How much charge puts ClNa²⁷⁺'s 1sσ level at −312.5?

An electron in ℝ³ has H = −½Δ − λ(17/r_A + 11/r_B) in atomic units, with A and B fixed 0.12 apart. 1sσ is the lowest level with axial angular momentum 0. We enclose the coupling λ at which its energy is −312.5.

Bounds are rounded outwards (lower ones down, upper ones up), and the denominator ⟨P·WP⟩ is rounded down. Gaps come from the printed bounds.

Put ξ = (r_A+r_B)/0.12, η = (r_B−r_A)/0.12 and ψ = e^(−1.5ξ)P(ξ,η). Times 2r_Ar_B, the equation becomes LP = λWP, with W = 3.36ξ + 0.72η ≥ 2.64 and
LP = −(ξ²−1)(P_ξξ − 3P_ξ) − 2ξ(P_ξ − 1.5P) − (1−η²)(P_ηη − 2.25P) + 2ηP_η.
L is symmetric for the weight e^(−3ξ), under which ξ and η are independent, with ⟨ξ⟩ = 4/3, ⟨ξ²⟩ = 17/9, ⟨ξ³⟩ = 26/9, ⟨ξ⁴⟩ = 131/27, ⟨η²⟩ = 1/3, ⟨η⁴⟩ = 1/5, ⟨η⁶⟩ = 1/7, ⟨η⁸⟩ = 1/9 and ⟨η¹⁰⟩ = 1/11.

λ is the lowest eigenvalue of this problem, and Temple's bound needs a floor ρ under the second. The values of 1/λ are the eigenvalues of the attraction relative to −½Δ + 312.5. For one charge Z they are (1/25)Z times 1 (once), 1/2, 1/3, …, from hydrogen's levels at m = 0. By Weyl's inequality, the sum's second is at most A's second plus B's first. So 1/λ₂ ≤ (17/25)(1/2) + (11/25)(1), and ρ = 50/39 will do. Adding the two top ones already gives λ ≥ 25/28.

L acts as
L(1) = 2.25 + 3ξ − 2.25η²,
L(η²) = −2 + 8.25η² + 3ξη² − 2.25η⁴,
L(η) = 4.25η + 3ξη − 2.25η³,
L(ξ) = −3 + 0.25ξ + 6ξ² − 2.25ξη²,
L(ξη³) = −6ξη − 3η³ + 12.25ξη³ + 6ξ²η³ − 2.25ξη⁵,
so P = 6 + ξ + 4η + 4η² + ξη³ has LP = 2.5 + 18.25ξ + 17η + 6ξ² + 6ξη + 19.5η² + 9.75ξη² − 12η³ + 12.25ξη³ − 9η⁴ + 6ξ²η³ − 2.25ξη⁵ and WP = 20.16ξ + 4.32η + 3.36ξ² + 14.16ξη + 2.88η² + 13.44ξη² + 2.88η³ + 3.36ξ²η³ + 0.72ξη⁴.
Then ⟨P·LP⟩/⟨P·WP⟩ ≈ 476.467/408.154, the mean, is between 1.1673 and 1.1674, so λ ≤ 1.1674. The residual f = LP − 1.17WP is
2.5 − 5.3372ξ + 11.9456η + 2.0688ξ² − 10.5672ξη + 16.1304η² − 5.9748ξη² − 15.3696η³ + 12.25ξη³ − 9η⁴ + 2.0688ξ²η³ − 0.8424ξη⁴ − 2.25ξη⁵.
Averaged over η, f² is about 51.566 − 115.49ξ + 94.152ξ² − 33.559ξ³ + 4.8914ξ⁴, and its exact coefficients give ⟨f²⟩ ≤ 2.21. The variance is at most ⟨f²/W⟩/⟨P·WP⟩, and W ≥ 2.64 puts that under 2.21/(2.64×408.154) ≤ 0.00206. Temple's bound, mean − variance/(ρ − mean), is λ ≥ 1.1673 − 0.00206/(50/39 − 1.1674) ≥ 1.149.

Goerisch's device recovers what W ≥ 2.64 wastes: for any polynomial w, ⟨f²/W⟩ ≤ 2⟨fw⟩ − ⟨Ww²⟩ + ⟨(f−Ww)²⟩/2.64. From 0.838 at w = 0, the best w of degrees (0,1) in ξ and η gives 0.818 (λ ≥ 1.1498), (1,2) gives 0.738 (λ ≥ 1.1515), (1,4) gives 0.470 (λ ≥ 1.1572), (2,6) gives 0.416 (λ ≥ 1.1584) and (4,8) gives 0.407 (λ ≥ 1.1586).

At w = 0, dropping any term but the 6 from 6 + ξ + 4η + 4η² + ξη³ leaves [0.63, 1.19] without 4η², [0.89, 1.20] without 4η, [1.082, 1.171] without ξ and [1.116, 1.170] without ξη³.

Lehmann's method maximizes Temple's bound over all P of given degrees in ξ and η, still with ρ = 50/39. The small w has the same degrees as P, and the large w, which the gap refers to, one more in ξ and two more in η. Each row raises whichever degree turns out to help more.
degrees | λ ≥ (small w) | λ ≥ (large w) | λ ≤ | gap/λ | time
(0,0) | none | 0.468 | 1.228 | 65% | 1 ms
(0,1) | 0.564 | 0.807 | 1.193 | 33% | 2 ms
(0,2) | 1.070 | 1.112 | 1.171 | 5.1% | 3 ms
(1,2) | 1.132 | 1.145 | 1.169 | 2.1% | 8 ms
(1,3) | 1.1606 | 1.1632 | 1.1671 | 0.33% | 10 ms
(1,4) | 1.1651 | 1.1659 | 1.1671 | 0.10% | 20 ms
(2,4) | 1.16671 | 1.16682 | 1.16697 | 0.013% | 40 ms
(2,5) | 1.166836 | 1.166894 | 1.166963 | 0.0059% | 50 ms
(3,5) | 1.1669442 | 1.1669517 | 1.1669614 | 0.00083% | 90 ms

By scaling, charges 17 and 11 at the distance 0.12λ have the energy (−312.5)/λ². By the virial theorem, distance times energy falls as they part, so ClNa²⁷⁺ at 0.12 has 1sσ above (−312.5)/1.166951 ≥ −267.8.